Which operators carry a lower bound: 7 electrons in 5 orbitals of the carbon dioxide anion

The carbon dioxide anion (CO₂⁻, SMILES O=[C][O-], with its heavy atoms numbered from the left). Bond lengths in Å: O1–C, C–O3 1.25. We keep 7 electrons in 5 delocalized ROHF/6-31G* orbitals of the doublet, named by their main parts, and freeze the other 16. Filled in the mean field: 1 = σ(O1–C) + sp(O1), 2 = σ(O1–C) − sp(O1), 3 = π(O1–C). Half filled: 4 = σ*(O1–C–O3). Empty: 5 = σ*(O1–C).

Let a_p and b_p remove an up and a down electron from orbital p, and E_pq = a_p†a_q + b_p†b_q. Then H = Σ h_pq E_pq + ½ Σ (pq|rs) (E_pq E_rs − δ_qr E_ps) is defined by these rounded integrals, with h_pq = h_qp and (pq|rs) = (qp|rs) = (rs|pq). Any others are set to zero. That can drop small repulsion integrals, apart from their mean field, which we add to h. With that and the rounding, this H is only a model of the active space. Energies are in millihartree.
h11 = −4718, h22 = −3906, h33 = −3742, h44 = −2384, h55 = −2791, h12 = −42, h13 = −8, h14 = −240, h15 = −494, h23 = −52, h24 = −220, h25 = −149, h34 = 318, h35 = −140, h45 = −351
(11|11) = 779, (11|22) = 666, (11|33) = 680, (11|44) = 425, (11|55) = 676, (22|22) = 717, (22|33) = 624, (22|44) = 389, (22|55) = 576, (33|33) = 679, (33|44) = 392, (33|55) = 573, (44|44) = 528, (44|55) = 473, (55|55) = 685
(12|12) = 132, (13|13) = 121, (14|14) = 29, (15|15) = 112, (23|23) = 46, (24|24) = 37, (25|25) = 77, (34|34) = 56, (35|35) = 34, (45|45) = 40
(11|12) = 52, (11|13) = 17, (11|14) = 66, (11|15) = 121, (11|23) = 11, (11|24) = 56, (11|25) = 22, (11|34) = −72, (11|35) = 25, (11|45) = 76, (22|12) = −57, (22|14) = 30, (22|15) = 63, (22|23) = 15, (22|24) = 66, (22|25) = 60, (22|34) = −77, (22|35) = 28, (22|45) = 64, (33|12) = −22, (33|14) = 46, (33|15) = 110, (33|23) = 14, (33|24) = 49, (33|25) = 41, (33|34) = −90, (33|35) = 30, (33|45) = 63, (44|12) = 63, (44|13) = −18, (44|23) = −15, (44|24) = −38, (44|25) = −45, (44|34) = 49, (55|12) = 94, (55|13) = 27, (55|14) = 47, (55|15) = 56, (55|24) = 27, (55|25) = −29, (55|34) = −16, (55|45) = 35
(12|14) = 17, (12|15) = −13, (12|24) = −24, (12|25) = −64, (12|34) = 44, (12|35) = −14, (13|14) = −20, (13|23) = −28, (13|24) = 30, (13|35) = 30, (13|45) = −21, (14|15) = 31, (14|23) = 19, (14|25) = 11, (14|34) = −19, (14|35) = −10, (14|45) = 13, (15|24) = 28, (15|25) = 60, (15|34) = −47, (15|35) = 21, (15|45) = 35, (23|25) = 10, (24|25) = 28, (24|34) = −32, (24|45) = 10, (25|34) = −40, (25|35) = 15, (25|45) = 22, (34|45) = −25

E₀ is the lowest energy of this finite-basis H for 7 electrons with total spin 1/2. ⟨H⟩ is linear in the moments γ_pq = ⟨E_pq⟩ and Γ(pq|rs) = ⟨E_pq E_rs⟩ − δ_qr γ_ps, the spin-free one- and two-electron reduced density matrices (RDMs). As H is real, we can take the state to be real, with γ_pq = γ_qp and Γ(pq|rs) = Γ(rs|pq) = Γ(qp|sr). Minimizing ⟨H⟩ over all values of the moments that meet a chosen set of necessary conditions is a semidefinite program, and gives a lower bound (the variational 2-RDM method, or bootstrap).

Our operators are the excitations E_pq, the triplet excitations M_pq = √6 b_p†a_q, the singlet pairs S_pq = b_q a_p + b_p a_q, the triplet pairs T_pq = √6 a_q a_p, the hole pairs S† and T†, and c_p = √2 a_p and c†. The square roots only clear fractions. Averaging a state over all directions of its spin leaves γ and Γ unchanged, so we always do so, for trial states too. Then γ and Γ determine the averages of our operators' products. Normal ordering gives
⟨M_pq†M_rs⟩ = 3δ_pr γ_qs − Γ(qp|rs) − 2Γ(qs|rp)
⟨S_pq†S_rs⟩ = Γ(pr|qs) + Γ(ps|qr)
⟨T_pq†T_rs⟩ = Γ(pr|qs) − Γ(ps|qr)
For holes, add 2δ_pq w_rs + 2δ_rs w_pq − δ_ps w_rq − δ_rq w_ps to each Γ(pq|rs), where w = δ − γ.

The N-representability conditions that we impose are:
- Sum rules, two for the number of electrons and one for the total spin: Σ γ_pp = 7, Σ_r Γ(pq|rr) = 6γ_pq and Σ Γ(pq|qp) = −12.
- Box bounds: 0 ≤ γ_pp ≤ 2, 0 ≤ Γ(pp|qq) ≤ 4, and any other γ is within ±1 and Γ within ±2.
- ⟨A†A⟩ ≥ 0 for each single operator A above.
- The square O†O has ⟨O†O⟩ ≥ 0 for every real combination O of the operators in a chosen basis, so that their moment matrix ⟨A†B⟩ is positive semidefinite. It has a block for each type of operator, and the constant 1 counts as type E. Complete blocks give the P (S, T), Q (S†, T†) and G (E, M) conditions.

This H is small enough to diagonalize, so we do that first. To make a trial state, we take the main kets of the exact lowest state, and optimize and round their amplitudes. This trial state, which we don't normalize, gives an upper bound. In its kets, pq creates the singlet pair a_p†b_q† + a_q†b_p†, pp creates a_p†b_p†, and a lone p creates a_p†.
ψ = 500|11 22 33 4⟩ − 19|11 22 44 3⟩ − 18|11 33 55 4⟩ − 16|22 33 55 4⟩ − 13|11 25 44 3⟩ + 12|12 33 55 4⟩ − 9|11 22 55 4⟩ + 9|11 33 44 5⟩ − 8|15 22 44 3⟩ + 8|22 33 55 1⟩ + 7|11 22 34 5⟩ − 7|11 22 45 3⟩ + 6|11 33 55 2⟩ + 5|11 33 45 2⟩ + 5|22 33 44 5⟩ + 4|11 22 33 5⟩ − 4|12 33 44 5⟩ + 4|13 22 55 4⟩ + 4|22 33 45 1⟩ + 3|11 23 55 4⟩ + 3|13 22 44 5⟩ + 3|15 33 44 2⟩ + 2|11 25 33 4⟩ − 2|11 44 55 3⟩ + 2|15 22 33 4⟩
Its energy is U ≈ −15386.669, and its correlation energy, counted from its first ket, is 17.7. The orbitals hold 2.00, 1.99, 1.99, 1.00 and 0.01 electrons, each rounded separately. By the gap we mean U minus the lower bound, and by a gain or loss a rise or fall of the lower bound. We also use E₀ to judge our progress and decide when to stop.

We start with all 111 operators in the basis. The bound is then −15387.334, and the gap is 0.665. Adding the T1 and T2 conditions as well, ⟨O†O + OO†⟩ ≥ 0 for every cubic O, would leave 0.107. The question is which of our operators the bound needs, if we let the gap grow to a limit of about 4.5. Choices are made before rounding, and ties or very near ties are broken arbitrarily. Gains, losses and computed bounds follow from the rounded gaps, so a very small gain or loss shows as zero. Moments, matrix entries, weights and other diagnostics are each rounded from unrounded values, so they can disagree in the last digits, or show as zero when small. Numbers are computed in floating point unless they are called proved. Proved bounds are rounded outwards, and the windows between them come from the printed numbers, as do percentages. By the minimizer we mean the optimal moments, taken near their analytic centre if they aren't unique.

Leaving aside the smallest blocks:
block | operators | gap without it | gap with no other block
E | 26 | 16.53 | 34.4
M | 25 | 1.557 | 204.9
S | 15 | 1.157 | 4625
S† | 15 | 10.28 | 3593
T | 10 | 0.665 | 12811
T† | 10 | 1.053 | 12149

The dual solution is a certificate: it writes ⟨H⟩ as the bound plus nonnegative terms, such as weighted squares. A term's slack is its value in ψ, so the slacks add up to the gap and show where the bound, or ψ, falls short. In a tight certificate, an operator's square can therefore have a large weight only if the operator nearly annihilates ψ. A certificate's split into squares isn't unique, so squares that we quote in different places can come from different splits.

These are some of the certificate's main squares:
weight | operator | slack
432 | E15 + 0.54 E25 + 0.4 E22 − 1.65 + … | 0.10
183 | E25 + 0.33 E55 + 0.32 E22 − 1.57 + … | 0.03
181 | M15 − 0.33 M25 + 0.25 M11 + 0.2 M55 + … | 0.03
165 | S11† + 0.46 S15† + 0.31 S22† + 0.29 S14† + … | 0.01
124 | M25 + 0.47 M55 + 0.26 M21 + 0.24 M22 + … | 0.09
98 | M35 − 0.53 M11 − 0.32 M14 + 0.32 M21 + … | 0.03
78 | E45 + 0.92 E22 + 0.64 E55 − 2.77 + … | 0.12
Since E15 puts an electron into the nearly full σ(O1–C) + sp(O1), it nearly annihilates ψ, and its square averages to only 0.0055 there.
Since E25 puts an electron into the nearly full σ(O1–C) − sp(O1), it nearly annihilates ψ, and its square averages to only 0.0070 there.
The operator M15 − 0.9 M25 puts an electron into the combination of orbitals φ1 − 0.9φ2 (where φ_p is orbital p), which already holds 2.00 electrons. So its square averages to only 0.0016 in ψ, against 0.011 for M15 alone.

We first remove the whole of blocks T, c and c†, which leaves a gap of 0.665. We then try removing each operator in turn, and drop E13, E44, M23, S15, S25, S35 and S45, which add little. That leaves a gap of 0.671. From here we remove one operator at a time. Removing an operator is like adding an infinite ε to its diagonal entry in the moment matrix. As ε grows, the bound falls at the rate Z, the operator's diagonal entry in the certificate's Gram matrix. But Z shrinks as other operators take over, at first over the range r = −Z/(dZ/dε). So Zr is a rough guide to the loss. It is usually too low, and far too low if the others can't take over fully. One extra solve gives Z and r for every operator, from the interior-point solver's Hessian on the central path at a barrier weight of gap/200. The first time, we try every removal by solving again. After that we try the four with the least Zr, five at random, and those that lost least when last tried. We take the one that loses least, and the tables show it with a random sample of the others that we tried.

Next we remove these, with the gap after each: S23 → 0.679; T12† → 0.686.

With 82 operators left, the gap is 0.686. We try 10 removals, and show 7.
operator | Z | r | Zr | loss
E14 | 18 | 0.00042 | 0.008 | 0.030
E55 | 92 | 0.0024 | 0.22 | 0.365
M32 | 4.8 | 0.0023 | 0.011 | 0.013
S13 | 0.0072 | 1.1 | 0.008 | 0.010
S22 | 0.026 | 1.3 | 0.034 | 0.065
S24 | 0.016 | 0.58 | 0.009 | 0.012
T35† | 19 | 0.0027 | 0.051 | 0.071
We remove S13, which takes a singlet pair from σ(O1–C) + sp(O1) and π(O1–C).

Next we remove these, with the gap after each: S24 → 0.707; M33 → 0.719; S14 → 0.732; M32 → 0.747.

With 77 operators left, the gap is 0.747. We try 9 removals, and show 6.
operator | Z | r | Zr | loss
E12 | 31 | 0.00045 | 0.014 | 0.021
M12 | 12 | 0.0012 | 0.014 | 0.018
M31 | 2.0 | 0.0052 | 0.010 | 0.012
M44 | 0.18 | 1.1 | 0.20 | 0.249
M45 | 8.2 | 0.015 | 0.12 | 0.210
S33 | 0.0068 | 2.0 | 0.014 | 0.019
We remove M31, which moves an electron from σ(O1–C) + sp(O1) to π(O1–C) and flips its spin.

With 76 operators left, the gap is 0.759. We try 9 removals, and show 8.
operator | Z | r | Zr | loss
M13 | 1.5 | 0.0082 | 0.012 | 0.020
M21 | 11 | 0.0011 | 0.012 | 0.017
M34 | 1.4 | 0.0070 | 0.010 | 0.012
M54 | 0.093 | 2.3 | 0.21 | 0.343
S33 | 0.0069 | 2.0 | 0.014 | 0.020
S24† | 86 | 0.0027 | 0.23 | 0.388
S45† | 0.89 | 0.31 | 0.28 | 0.381
T25† | 21 | 0.00080 | 0.017 | 0.025
We remove M34, which moves an electron from σ*(O1–C–O3) to π(O1–C) and flips its spin.

Next we remove these, with the gap after each: M12 → 0.782; M21 → 0.795.

With 73 operators left, the gap is 0.795. We try 10 removals, and show 7.
operator | Z | r | Zr | loss
M11 | 32 | 0.0040 | 0.13 | 0.265
M13 | 1.5 | 0.0083 | 0.012 | 0.022
M24 | 5.7 | 0.0031 | 0.018 | 0.033
M35 | 120 | 0.0071 | 0.85 | 0.280
M44 | 0.17 | 1.7 | 0.29 | 0.289
S33 | 0.0069 | 2.0 | 0.014 | 0.019
S34 | 0.030 | 0.53 | 0.016 | 0.023
We remove S33, which takes a singlet pair from π(O1–C).

With 72 operators left, the gap is 0.814. We try 10 removals, and show 7.
operator | Z | r | Zr | loss
M13 | 1.5 | 0.0084 | 0.013 | 0.021
M15 | 182 | 0.0023 | 0.42 | 0.445
M53 | 0.062 | 4.6 | 0.29 | 0.331
S34 | 0.031 | 0.53 | 0.016 | 0.024
S44 | 4.2 | 0.029 | 0.12 | 0.513
T34† | 28 | 0.0024 | 0.067 | 0.114
T45† | 0.022 | 0.86 | 0.019 | 0.033
We remove M13, which moves an electron from π(O1–C) to σ(O1–C) + sp(O1) and flips its spin.

Next we remove S34, which leaves a gap of 0.860.

With 70 operators left, the gap is 0.860. We try 11 removals, and show 8.
operator | Z | r | Zr | loss
E11 | 59 | 0.00058 | 0.034 | 0.093
E12 | 47 | 0.00059 | 0.028 | 0.051
E33 | 32 | 0.0086 | 0.28 | 0.516
M24 | 6.0 | 0.0030 | 0.018 | 0.034
S12 | 0.030 | 0.89 | 0.027 | 0.043
T15† | 193 | 0.0026 | 0.50 | 0.284
T35† | 20 | 0.0044 | 0.088 | 0.175
T45† | 0.025 | 0.76 | 0.019 | 0.031
We remove T45†, which puts a triplet pair into σ*(O1–C–O3) and σ*(O1–C).
The new minimizer has γ55 = 0.01327 (0.01303 in ψ) and γ34 = 0.043 (0.038 in ψ; coefficient 636 in ⟨H⟩, counting every term with this moment). For A = T15†, B = T25†, C = T35† and D = T45†,
⟨A†A⟩ = 6 − 3γ11 − 3γ55 + Γ(11|55) − Γ(15|51) = 0.00048
⟨A†B⟩ = −3γ12 + Γ(12|55) − Γ(15|52) = 0.00078, ⟨B†B⟩ = 6 − 3γ22 − 3γ55 + Γ(22|55) − Γ(25|52) = 0.0023
⟨A†C⟩ = −3γ13 + Γ(13|55) − Γ(15|53) = −0.00217, ⟨B†C⟩ = −3γ23 + Γ(23|55) − Γ(25|53) = −0.00445, ⟨C†C⟩ = 6 − 3γ33 − 3γ55 + Γ(33|55) − Γ(35|53) = 0.0122
⟨A†D⟩ = −3γ14 + Γ(14|55) − Γ(15|54) = −0.003, ⟨B†D⟩ = −3γ24 + Γ(24|55) − Γ(25|54) = 0.013, ⟨C†D⟩ = −3γ34 + Γ(34|55) − Γ(35|54) = −0.131, ⟨D†D⟩ = 6 − 3γ44 − 3γ55 + Γ(44|55) − Γ(45|54) = 2.97
So O = A + 0.7B + 0.7C + 0.03D has ⟨O†O⟩ = −0.0012, against 0.00029 in ψ.

Next we remove these, with the gap after each: M24 → 0.921; S11 → 0.963; S12 → 0.996.

With 66 operators left, the gap is 0.996. We try 10 removals, and show 6.
operator | Z | r | Zr | loss
E14 | 40 | 0.00054 | 0.022 | 0.065
E35 | 83 | 0.0024 | 0.20 | 0.550
M41 | 0.13 | 1.5 | 0.20 | 0.331
S22 | 0.011 | 2.0 | 0.022 | 0.031
S22† | 84 | 0.0035 | 0.29 | 2.64
T14† | 49 | 0.0014 | 0.069 | 0.153
We remove S22, which takes a singlet pair from σ(O1–C) − sp(O1).
The new minimizer has Γ(45|45) = −0.0111 (0.000 in ψ; coefficient 40 in ⟨H⟩), Γ(22|22) = 1.99, Γ(24|24) = 0.001, Γ(25|25) = −0.073, Γ(44|44) = 0.0114 and Γ(55|55) = 0.0109. For O = S55 + 0.9 S44 + 0.04 S22,
⟨O†O⟩ = 2Γ(55|55) + 1.62Γ(44|44) + 0.0032Γ(22|22) + 3.6Γ(45|45) + 0.16Γ(25|25) + 0.144Γ(24|24) = 0.0218 + 0.0185 + 0.0064 − 0.0400 − 0.0117 + 0.0001 = −0.0049, against 0.026 in ψ.

Next we remove E12, which leaves a gap of 1.077.

With 64 operators left, the gap is 1.077. We try 15 removals, and show 6.
operator | Z | r | Zr | loss
E11 | 33 | 0.0010 | 0.033 | 0.385
E14 | 32 | 0.00049 | 0.016 | 0.063
M14 | 13 | 0.0089 | 0.12 | 0.248
T13† | 58 | 0.0030 | 0.17 | 0.148
T14† | 48 | 0.0017 | 0.082 | 0.690
T34† | 26 | 0.0029 | 0.075 | 0.108
We remove E14, which moves an electron from σ*(O1–C–O3) to σ(O1–C) + sp(O1).

Next we remove E23, which leaves a gap of 1.216.

With 62 operators left, the gap is 1.216. We try 13 removals, and show 9.
operator | Z | r | Zr | loss
E11 | 28 | 0.0014 | 0.039 | 0.456
E32 | 19 | 0.0038 | 0.072 | 0.121
E35 | 82 | 0.0039 | 0.32 | 0.554
E51 | 1.5 | 1.6 | 2.4 | 4.39
S11† | 148 | 0.0042 | 0.62 | 656
S23† | 153 | 0.0074 | 1.1 | 13.75
T13† | 56 | 0.0027 | 0.15 | 0.231
T14† | 27 | 0.0017 | 0.046 | 0.648
T25† | 39 | 0.0026 | 0.10 | 0.218
We remove E32, which moves an electron from σ(O1–C) − sp(O1) to π(O1–C).

With 61 operators left, the gap is 1.337. We try 9 removals, and show 8.
operator | Z | r | Zr | loss
E11 | 36 | 0.0014 | 0.050 | 0.502
E52 | 1.7 | 1.6 | 2.7 | 4.97
M43 | 0.034 | 2.4 | 0.082 | 0.154
S13† | 239 | 0.0076 | 1.8 | 2.71
S55† | 0.50 | 1.2 | 0.60 | 1.405
T14† | 40 | 0.0020 | 0.080 | 0.590
T34† | 37 | 0.0030 | 0.11 | 0.180
T35† | 13 | 0.0091 | 0.12 | 0.290
We remove M43, which moves an electron from π(O1–C) to σ*(O1–C–O3) and flips its spin.

Next we remove these, with the gap after each: T34† → 1.664; T25† → 1.778; T24† → 1.935; E41 → 2.147.

With 56 operators left, the gap is 2.147. We try 15 removals, and show 8.
operator | Z | r | Zr | loss
E15 | 487 | 0.0087 | 4.2 | 12.02
E31 | 25 | 0.0078 | 0.20 | 48.2
E45 | 131 | 0.017 | 2.2 | 4.05
M22 | 40 | 0.0092 | 0.37 | 0.432
M41 | 0.17 | 1.7 | 0.29 | 0.555
M44 | 0.18 | 2.2 | 0.40 | 0.718
S11† | 192 | 0.0067 | 1.3 | 657
T35† | 13 | 0.012 | 0.16 | 0.251
We remove T35†, which puts a triplet pair into π(O1–C) and σ*(O1–C). That makes the constant matter more: its loss rises from 1.79 to 2.43.
The new minimizer has Γ(12|43) = −0.0030 (0.0003 in ψ; coefficient 88 in ⟨H⟩) and Γ(13|42) = 0.0025 (−0.0003 in ψ; coefficient 60 in ⟨H⟩). For A = T14†, B = T23† and C = T35†,
⟨A†A⟩ = 6 − 3γ11 − 3γ44 + Γ(11|44) − Γ(14|41) = 0.006
⟨A†B⟩ = Γ(12|43) − Γ(13|42) = −0.0056, ⟨B†B⟩ = 6 − 3γ22 − 3γ33 + Γ(22|33) − Γ(23|32) = 0.005
⟨A†C⟩ = Γ(13|45) − Γ(15|43) = 0.0083, ⟨B†C⟩ = 3γ25 + Γ(23|35) − Γ(25|33) = 0.004, ⟨C†C⟩ = 6 − 3γ33 − 3γ55 + Γ(33|55) − Γ(35|53) = 0.011
So O = A + 0.8B − 0.7C has ⟨O†O⟩ = −0.010, against 0.0013 in ψ.

Next we remove M11, which leaves a gap of 2.702.

With 54 operators left, the gap is 2.702. We try 10 removals, and show 6.
operator | Z | r | Zr | loss
E42 | 0.64 | 1.5 | 1.0 | 1.94
M14 | 12 | 0.011 | 0.13 | 1.54
M22 | 11 | 0.0072 | 0.079 | 0.119
M45 | 11 | 0.033 | 0.36 | 0.59
S55 | 4.9 | 0.038 | 0.19 | 0.238
T14† | 10 | 0.010 | 0.10 | 0.62
We remove M22, which flips the spin in σ(O1–C) − sp(O1).
The new minimizer has Γ(55|55) = 0.014 (0.009 in ψ). For A = M55, B = M14, C = M22 and D = M54,
⟨A†A⟩ = 3γ55 − 3Γ(55|55) = 0.0023
⟨A†B⟩ = −Γ(14|55) − 2Γ(15|54) = −0.0038, ⟨B†B⟩ = 3γ44 − 2Γ(11|44) − Γ(14|41) = 0.0121
⟨A†C⟩ = −Γ(22|55) − 2Γ(25|52) = −0.0041, ⟨B†C⟩ = −2Γ(12|24) − Γ(14|22) = −0.0014, ⟨C†C⟩ = 3γ22 − 3Γ(22|22) = 0.0092
⟨A†D⟩ = 3γ45 − 3Γ(45|55) = 0.038, ⟨B†D⟩ = −Γ(14|45) − 2Γ(15|44) = 0.026, ⟨C†D⟩ = −Γ(22|45) − 2Γ(24|52) = −0.002, ⟨D†D⟩ = 3γ44 − 2Γ(44|55) − Γ(45|54) = 2.99
So O = A + 0.4B + 0.4C − 0.02D has ⟨O†O⟩ = −0.0018, against 0.010 in ψ.

Next we remove these, with the gap after each: S44 → 3.02; S55 → 3.02; M55 → 3.24.

With 50 operators left, the gap is 3.24. We try 11 removals, and show 7.
operator | Z | r | Zr | loss
E11 | 41 | 0.0042 | 0.17 | 36.9
E21 | 59 | 0.0049 | 0.29 | 156.5
M51 | 0.26 | 3.1 | 0.81 | 1.46
M53 | 0.054 | 3.9 | 0.21 | 0.41
M54 | 0.11 | 2.2 | 0.24 | 0.42
T13† | 48 | 0.0062 | 0.30 | 0.43
T14† | 8.3 | 0.013 | 0.11 | 0.56
We remove M53, which moves an electron from π(O1–C) to σ*(O1–C) and flips its spin.
The new minimizer has Γ(33|55) = 0.026 (0.021 in ψ) and Γ(35|35) = −0.070 (−0.036 in ψ; coefficient 34 in ⟨H⟩). For A = M35, B = M53, C = M41 and D = M42,
⟨A†A⟩ = 3γ55 − 2Γ(33|55) − Γ(35|53) = 0.0080
⟨A†B⟩ = −3Γ(35|35) = 0.211, ⟨B†B⟩ = 3γ33 − 2Γ(33|55) − Γ(35|53) = 5.95
⟨A†C⟩ = −Γ(14|35) − 2Γ(15|34) = −0.079, ⟨B†C⟩ = −2Γ(13|54) − Γ(14|53) = 0.00, ⟨C†C⟩ = 3γ11 − 2Γ(11|44) − Γ(14|41) = 2.98
⟨A†D⟩ = −Γ(24|35) − 2Γ(25|34) = −0.086, ⟨B†D⟩ = −2Γ(23|54) − Γ(24|53) = 0.00, ⟨C†D⟩ = 3γ12 − 2Γ(12|44) − Γ(14|42) = −0.01, ⟨D†D⟩ = 3γ22 − 2Γ(22|44) − Γ(24|42) = 2.98
So O = A − 0.04B + 0.03C + 0.03D has ⟨O†O⟩ = −0.0039, against 0.0061 in ψ.

With 49 operators left, the gap is 3.65. We try 12 removals, and show 7.
operator | Z | r | Zr | loss
M14 | 9.4 | 0.014 | 0.13 | 1.37
M41 | 0.12 | 1.7 | 0.20 | 0.40
M42 | 0.10 | 1.7 | 0.17 | 0.35
S11† | 170 | 0.022 | 3.7 | 657
S13† | 320 | 0.021 | 6.7 | 156.8
S34† | 100 | 0.0070 | 0.70 | 234.0
T13† | 57 | 0.0033 | 0.19 | 0.50
We remove M42, which moves an electron from σ(O1–C) − sp(O1) to σ*(O1–C–O3) and flips its spin.
The new minimizer has Γ(33|55) = 0.028 (0.021 in ψ). For A = M35, B = M25, C = M42 and D = M41,
⟨A†A⟩ = 3γ55 − 2Γ(33|55) − Γ(35|53) = 0.00618
⟨A†B⟩ = −2Γ(23|55) − Γ(25|53) = 0.00227, ⟨B†B⟩ = 3γ55 − 2Γ(22|55) − Γ(25|52) = 0.0196
⟨A†C⟩ = −Γ(24|35) − 2Γ(25|34) = −0.0904, ⟨B†C⟩ = −3Γ(24|25) = 0.082, ⟨C†C⟩ = 3γ22 − 2Γ(22|44) − Γ(24|42) = 2.99
⟨A†D⟩ = −Γ(14|35) − 2Γ(15|34) = −0.079, ⟨B†D⟩ = −Γ(14|25) − 2Γ(15|24) = 0.055, ⟨C†D⟩ = 3γ12 − 2Γ(12|44) − Γ(14|42) = −0.01, ⟨D†D⟩ = 3γ11 − 2Γ(11|44) − Γ(14|41) = 2.99
So O = A − 0.4B + 0.04C + 0.03D has ⟨O†O⟩ = −0.0010, against 0.0052 in ψ.

With 48 operators left, the gap is 4.00. We try 9 removals, and show 6.
operator | Z | r | Zr | loss
E15 | 524 | 0.011 | 5.8 | 21.91
E54 | 1.4 | 1.2 | 1.7 | 2.86
E55 | 89 | 0.0058 | 0.52 | 25.33
M35 | 18 | 0.0063 | 0.11 | 0.59
M41 | 0.090 | 1.7 | 0.15 | 0.28
S11† | 180 | 0.021 | 3.8 | 657
We remove M41, which moves an electron from σ(O1–C) + sp(O1) to σ*(O1–C–O3) and flips its spin.
The new minimizer has Γ(33|55) = 0.029 (0.021 in ψ). For A = M35, B = M15, C = M41 and D = M44,
⟨A†A⟩ = 3γ55 − 2Γ(33|55) − Γ(35|53) = 0.0055
⟨A†B⟩ = −2Γ(13|55) − Γ(15|53) = 0.0034, ⟨B†B⟩ = 3γ55 − 2Γ(11|55) − Γ(15|51) = 0.0152
⟨A†C⟩ = −Γ(14|35) − 2Γ(15|34) = −0.079, ⟨B†C⟩ = −3Γ(14|15) = 0.082, ⟨C†C⟩ = 3γ11 − 2Γ(11|44) − Γ(14|41) = 2.99
⟨A†D⟩ = −2Γ(34|45) − Γ(35|44) = −0.071, ⟨B†D⟩ = −2Γ(14|45) − Γ(15|44) = 0.062, ⟨C†D⟩ = 3γ14 − 3Γ(14|44) = 0.00, ⟨D†D⟩ = 3γ44 − 3Γ(44|44) = 2.99
So O = A − 0.5B + 0.04C + 0.03D has ⟨O†O⟩ = −0.0023, against 0.0052 in ψ.

Every removal that we try now would take the gap past our limit, so we stop. A check of all the removals shows that the cheapest, of M44, would raise it to 4.61. We end with these 47 operators, for which the bound is −15390.95 and the gap is 4.28:
Complete blocks: S†
Block E: all but E12, E13, E14, E23, E32, E41 and E44
Block M: M14, M15, M25, M35, M44, M45, M51, M52, M54
Block T†: T13†, T14†, T15†, T23†

Losses don't add. Two operators that can stand in for each other lose more together than the sum, and two that need each other lose less. We try a random 40 of the 749 pairs that share an orbital or a block. These are the three that lose most relative to the sum, the two that lose least, and three more at random:
A | B | without A | without B | without both
E15 | S14† | 21.84 | 182.0 | 373
E21 | S24† | 156.3 | 148.1 | 623
E25 | S12† | 125.9 | 264.0 | 666
E34 | M54 | 202.6 | 0.36 | 203.1
E34 | S44† | 202.6 | 142.4 | 477
E52 | M25 | 6.21 | 1.55 | 8.30
M14 | M35 | 1.42 | 0.56 | 1.47
S11† | S22† | 716 | 425 | 881

The sum-of-squares certificate for the conditions that we chose, rounded to rational numbers and verified in exact arithmetic, proves E₀ ≥ −15390.95. These are some of its main squares:
weight | operator | slack
550 | E15 + 0.2 E25 + 0.19 E11 − 1.04 + … | 0.26
333 | E25 + 0.19 E33 + 0.16 E11 − 0.79 + … | 0.20
221 | E45 − 0.48 E34 + 0.34 E22 − 0.75 + … | 0.90
194 | S11† + 0.16 S22† + 0.15 S33† + 0.12 S35† + … | 0.29
116 | M15 + 0.27 M14 − 0.17 M25 + 0.14 M45 + … | 0.27
99 | E55 + 0.76 E22 + 0.59 E21 − 3.23 + … | 0.22
The operator M25 − 1.2 M15 puts an electron into the combination of orbitals φ2 − 1.2φ1, which already holds 2.00 electrons. So its square averages to only 0.0022 in ψ, against 0.014 for M25 alone.

With the trial state, we have proved −15390.95 ≤ E₀ ≤ −15386.66, a window of 4.29, or 24% of ψ's correlation energy. Our earlier diagonalization gave E₀ ≈ −15386.77, so the lower bound is off by 4.18 and the upper by 0.11.